Ground-state energy of a 3:1:1 mixture of point ions with Z = 3, 12 and 20 in 2 dimensions

Classical point ions of the species P, Q and R, with charges Z = 3, 12 and 20, fill a plane in the proportions 3:1:1. The pair energy is Z_i Z_j/r. A rigid background of charge density −1 neutralizes them, so a formula unit takes the area 41. Bound E₀, the infimum of the energy per formula unit P₃QR over all periodic arrangements, with any cell.

Bounds are rounded outwards (lower ones down, upper ones up). Gaps and other differences come from the printed bounds.

Write 1/r = ∫ exp(−τr²) dτ/√(πτ). Each Gaussian is nonnegative and so is its transform, so it contributes at least the larger of 0 and ½[41π/τ − 571], from the mean density and ΣZ² = 571, before the background removes the first term. They cross at τ = (41/571)π. Integrating gives Onsager's smearing bound, E₀ ≥ −2 × 571 × √(41/571) ≥ −306.1.

Neutral crystals can coexist as thick slabs, and their energies add. The table gives Ewald energies per particle. It has the pure crystals and the best compounds tried (overall or for this composition), whose free parameters are tuned within a range.
formula | structure type | if unmixed | change | value, at most
P | triangular | – | – | −10.187138
Q | triangular | – | – | −81.497110
R | triangular | – | – | −175.353863
PQ | checkerboard | −45.842124 | −0.19 | −46.027799
PR | checkerboard | −92.770501 | −0.49 | −93.261901
P₂Q | double rows (b/a = 2.63) | −33.957129 | −0.22 | −34.174087
P₂R | double rows (b/a = 2.33) | −65.242713 | −0.51 | −65.747806
P₂R | centred honeycomb | −65.242713 | −0.43 | −65.675112
P₄Q | squares in squares | −24.449132 | −0.15 | −24.603926
P₄R | squares in squares | −43.220483 | −0.42 | −43.642490
P₆R | triangles in triangles | −33.782384 | −0.38 | −34.164484
The lowest combination with the right composition is PQ + P₂R, with E ≤ −289.299. Here PQ is p4mm with a = 3.873, P at (0, 0), Q at (1/2, 1/2). Here P₂R is c2mm with a = 4.724 and b/a = 2.33, P at (0, 0.289), R at (0, 0).

More generally, replace each pair energy by a smooth h_ij(r) that is no larger. If the matrix of Fourier transforms ĥ_ij(k) is positive semidefinite, the sum of h over all pairs and self-pairs is a sum of squares over k, so keeping k = 0 alone gives E₀ ≥ [Σ n_i n_j ∫(h_ij − v_ij)/41 − Σ n_i h_ii(0)]/2, where n = 3, 1, 1 and v_ij is the true pair energy. A semidefinite program takes h_ij as a Gaussian-smoothed pair energy plus a polynomial in r² times a Gaussian, and interval arithmetic verifies it. Its dual is the relaxed optimum, a set of neighbour shells (uncertified, and counted only above 0.02 neighbours) that no crystal need have. The table has the nearest shell of the pairs with R. Gaps are relative to the size of the upper bound.
method | R around P | R around Q | R around R | lower bound | gap | seconds (per Gaussian width)
Gaussians | – | – | – | −306.1 | 5.8% | –
degree 3 | 1.54 at 3.41 | 5.81 at 4.58 | – | −290.37 | 0.37% | 0.4
degree 7 | 2.07 at 3.32 | 3.08 at 4.33 | 0.45 at 4.96 | −289.736 | 0.15% | 0.7
degree 15 | 2.14 at 3.31 | 2.68 at 4.27 | 4.66 at 6.35 | −289.666 | 0.13% | 1.4
degree 25 | 2.14 at 3.31 | 2.69 at 4.27 | 4.65 at 6.35 | −289.665 | 0.13% | 3.1
So −289.665 ≤ E₀ ≤ −289.299. For comparison, PQ has 4 P around P at 3.87, 4 Q around P at 2.74 and 4 Q around Q at 3.87; P₂R has 2 P around P at 2.51, 1 R around P at 3.18 and 2 R around R at 4.72.

Do the species mix? For one species with Z = 1 at density 1, the same method proves an energy ε of at least −1.9605158 per particle. By scaling, a fully separated state, whatever its crystals, has E ≥ Σ n Z^(3/2) ε ≥ −287.413, and the pure crystals above give E ≤ −287.412. The combination above is lower, so mixing saves between 1.886 and 2.253 per formula unit.